Lower bounds from smaller clusters, for charges (−1, −1, +2, −1) of masses (10, 10, 5, 1) in a plane

Four point charges move in a continuous plane, with H = Σ pᵢ²/2mᵢ + Σᵢ<ⱼ qᵢqⱼ/rᵢⱼ and ħ = 1. Particles 1 to 4 have charges −1, −1, +2, −1 and masses 10, 10, 5, 1. E is the bottom of the spectrum, at zero total momentum, with identical particles symmetric in space. Labels such as 13 name groups of particles. Bound E by splitting H.

Bounds are rounded outwards (lower ones down, upper ones up). Gaps, and percentages of them, come from the printed numbers.

If H is split into pieces, E is at least the sum of their ground energies. An attraction −g/r with kinetic energy νk²/2, where the momentum k is conjugate to the separation, has the ground energy −2g²/ν. An isolated pair has ν = 1/mᵢ + 1/mⱼ:
attracting pairs | g | ν | energy alone
13, 23 | 2 | 0.3 | −80/3
34 | 2 | 1.2 | −20/3

Drop the repulsions (12, 14, 24) and divide each particle's kinetic energy equally among its attractions. Rounded down, the pairs get ν₁₃ = ν₂₃ = 1/6; ν₃₄ = 16/15, so E ≥ −2[2 × 4/(1/6) + 4/(16/15)] = −103.50. Better, particle 3 gives 0.5 to 13 and 0.5 to 23. Then ν₁₃ = ν₂₃ = 0.2; ν₃₄ = 1, and E ≥ −2[2 × 4/0.2 + 4/1] = −88.00.

At zero total momentum p₁ can be eliminated, and any combination Σcₙpₙ with cⱼ − cᵢ = 1 (and c₁ = 0) is conjugate to the separation of i and j. A semidefinite program picks
k₁₃ = 0.62p₂ + p₃ + 0.53p₄, ν₁₃ = 0.26
k₂₃ = −0.62p₂ + 0.38p₃ − 0.09p₄, ν₂₃ = 0.26
k₃₄ = −0.03p₃ + 0.97p₄, ν₃₄ = 1.079
To three decimals, Σνk² is 0.2p₂² + 0.299p₃² + 1.09p₄² + 0.2p₂·p₃ + 0.2p₂·p₄ + 0.195p₃·p₄, and twice the kinetic energy is 0.2p₂² + 0.3p₃² + 1.1p₄² + 0.2p₂·p₃ + 0.2p₂·p₄ + 0.2p₃·p₄. Unrounded, the latter minus the former is positive semidefinite. So E ≥ −2[2 × 4/0.26 + 4/1.079] ≥ −68.96.

A triple can also keep part of a repulsion. Each takes a positive part of the kinetic form, which fixes its three ν (rounded here, with their shares of the isolated values; the rest of each is spent in triples that lack that pair). Its energy is at least inf (hφ)/φ for its Hamiltonian h and any φ > 0 (Barta). Here log φ is a polynomial of 255 terms in compactified distances, and Bernstein expansions verify the infimum. With optimized shares:
123: potential −1.74/r₁₃ − 1.74/r₂₃ + 1/r₁₂, with ν₁₃ = 0.2579 (86%), ν₂₃ = 0.2579 (86%), ν₁₂ = 0.1477 (74%). Its pair 13 alone would have −23.48, and the triple is above −35.116.
134 (and likewise 234): potential −0.26/r₁₃ − 1/r₃₄ + 1/r₁₄, with ν₁₃ = 0.04052 (14%), ν₃₄ = 0.59941 (50%), ν₁₄ = 0.33266 (30%). Its pair 13 alone would have −3.337, and the triple is above −3.450.
So E ≥ −35.116 − 2 × 3.450 ≥ −42.02.

From above, the separately calculated fragments 123 + 4 give E ≤ −41.28, which 200 correlated Gaussians don't improve. Relative to that energy:
pieces | E ≥ | gap | seconds
pairs, equal shares | −103.50 | 151% | –
pairs, tuned shares | −88.00 | 113% | –
pairs, mixed momenta | −68.96 | 67% | 0.02
triples | −42.02 | 1.8% | 56
Thus −42.02 ≤ E ≤ −41.28, from the row for triples. Triples close 97% of the gap that pairs leave.

The rest is uncertified. The triples' own trial energies add up to −41.49, so up to about 72% of their gap comes from bounding them, and the rest from the splitting. With the repulsions dropped, the best triples would give about −66.8. The last column is the loss, relative to |E|, of the best splitting without that triple and its copies.
triple | loss without it
123 | 48%
134 (×2) | 17%